A moment hierarchy for spins 3/2 on a ring of 6 linked tetrahedra

All 24 sites have spin s = 3/2. H = Σ J Sᵢ·Sⱼ over 42 bonds:
J = 1 on the path 1–2–…–24, 1–3, 1–4, 1–24, 2–4, 5–7, 5–8, 6–8, 9–11, 9–12, 10–12, 13–15, 13–16, 14–16, 17–19, 17–20, 18–20, 21–23, 21–24, 22–24
It has 2.8×10¹⁴ states and 768 site symmetries. Enclose its ground-state energy E₀.

Bounds are rounded outwards (lower ones down, upper ones up). Gaps and percentages come from the printed bounds.

Luttinger–Tisza. As a matrix, J + diag(μ) ⪰ 0 for μ = 2 on {1,4,5,8,9,12,13,16,17,20,21,24} and 1 on {2,3,6,7,10,11,14,15,18,19,22,23}. Then H + ½Σ μSᵢ² is a sum of squares, and E₀ ≥ −½Σ μ s(s+1) = −½(12×2×3.75 + 12×1×3.75) ≥ −67.500. With s² instead, unentangled states have ⟨H⟩ ≥ −40.500.

Or split H into solvable pieces and their symmetry images, and add up the minima. S(A) sums the spins on the sites A:
  0.5 S(1,2,3,4)² ≥ 0 [6 images]
  S₁·S₂₄ ≥ −(3/2)×(3/2 + 1) = −3.75; likewise S₄·S₅, S₈·S₉, S₁₂·S₁₃, S₁₆·S₁₇ and S₂₀·S₂₁
Subtract the squares' s(s+1) terms, 12×3.75 = 45. So E₀ ≥ −6×3.75 − 45 = −67.5.

Matrix-product states of spin 0 keeping 10, 30, 100 and 300 multiplets (11 s) certify E₀ ≤ −56.024, −56.604, −56.631 and −56.631. From below, minimize ⟨H⟩ over moments that obey ⟨O†O⟩ ≥ 0 for O in a growing span of operators, and two commutator conditions that any ground state meets. Quadratics are Sᵢ·Sⱼ, Sᵢ×Sⱼ and the symmetric traceless tensors SᵢᵃSⱼᵇ (also with i = j). Gaps are relative to the best trial energy, −56.631:
  the identity and the 24 spins, which is Luttinger–Tisza with the best μ (19 moments, <0.1 s): E₀ ≥ −67.500, gap 19%
  + quadratics on the 42 bonds (191 moments, 0.1 s): E₀ ≥ −57.607, gap 1.7%
  + quadratics on 78 pairs within distance 2 (422 moments, 0.5 s): E₀ ≥ −57.194, gap 0.99%
  + quadratics on all 276 pairs (1238 moments, 6 s): E₀ ≥ −57.077, gap 0.79%
  + ⟨[H, Sᵢ·Sⱼ×Sₖ]⟩ = 0 (1238 moments, 4 s): E₀ ≥ −57.048, gap 0.74%
  + ⟨[O†, [H, O]]⟩ ≥ 0 (1238 moments, 12 s): E₀ ≥ −56.970, gap 0.60%
  + Sᵢ(Sⱼ·Sₖ) and Sᵢ·Sⱼ×Sₖ on connected sites (2474 moments, 26 s): E₀ ≥ −56.704, gap 0.13%
So −2.3627 ≤ E₀/24 ≤ −2.3596. Entanglement gains at least −40.5 + 56.631 = 16.131, and the enclosure's width, 0.073, is 0.45% of that.

The quadratics gain 10.423 in reaching −57.077. That bound falls to −57.537 (4% of the gain lost) without Sᵢ·Sⱼ, falls to −64.873 (75% of the gain lost) without Sᵢ×Sⱼ and falls to −57.080 (under 1% of the gain lost) without the tensors.

Uncertified mean ⟨Sᵢ·Sⱼ⟩ in the last relaxation (trial state in brackets), for 144 of the 276 pairs:
  distance 1: −0.05 (0.00) on 24 pairs like 1–2, −2.74 (−2.84) on 6 pairs like 1–4, −2.85 (−2.84) on 6 pairs like 1–24, −3.65 (−3.75) on 6 pairs like 2–3
  distance 2: 1.83 (1.91) on 12 pairs like 1–5, 0.03 (0.00) on 24 pairs like 1–22
  distance 3: −0.01 (0.00) on 24 pairs like 1–6
  distance 4: 1.37 (1.49) on 12 pairs like 1–9
  distance 5: −0.01 (0.00) on 24 pairs like 1–10
  distance 6: 1.25 (1.38) on 6 pairs like 1–13
The pieces' gap of 19% arises as the trial state's unrounded correlations give 0.5 S(1,2,3,4)² ≈ 0.91 against 0 and S₁·S₂₄ ≈ −2.84 against −3.75.

With ⟨H⟩ at most the trial energy, quadratics and commutators certify that in any ground state ⟨Sᵢ·Sⱼ⟩, averaged over the 24 pairs like 1–2, is in [−2.13, 0.01], which leaves its sign open. Likewise S(S+1) ≤ 4.3, so the total spin is at most 1.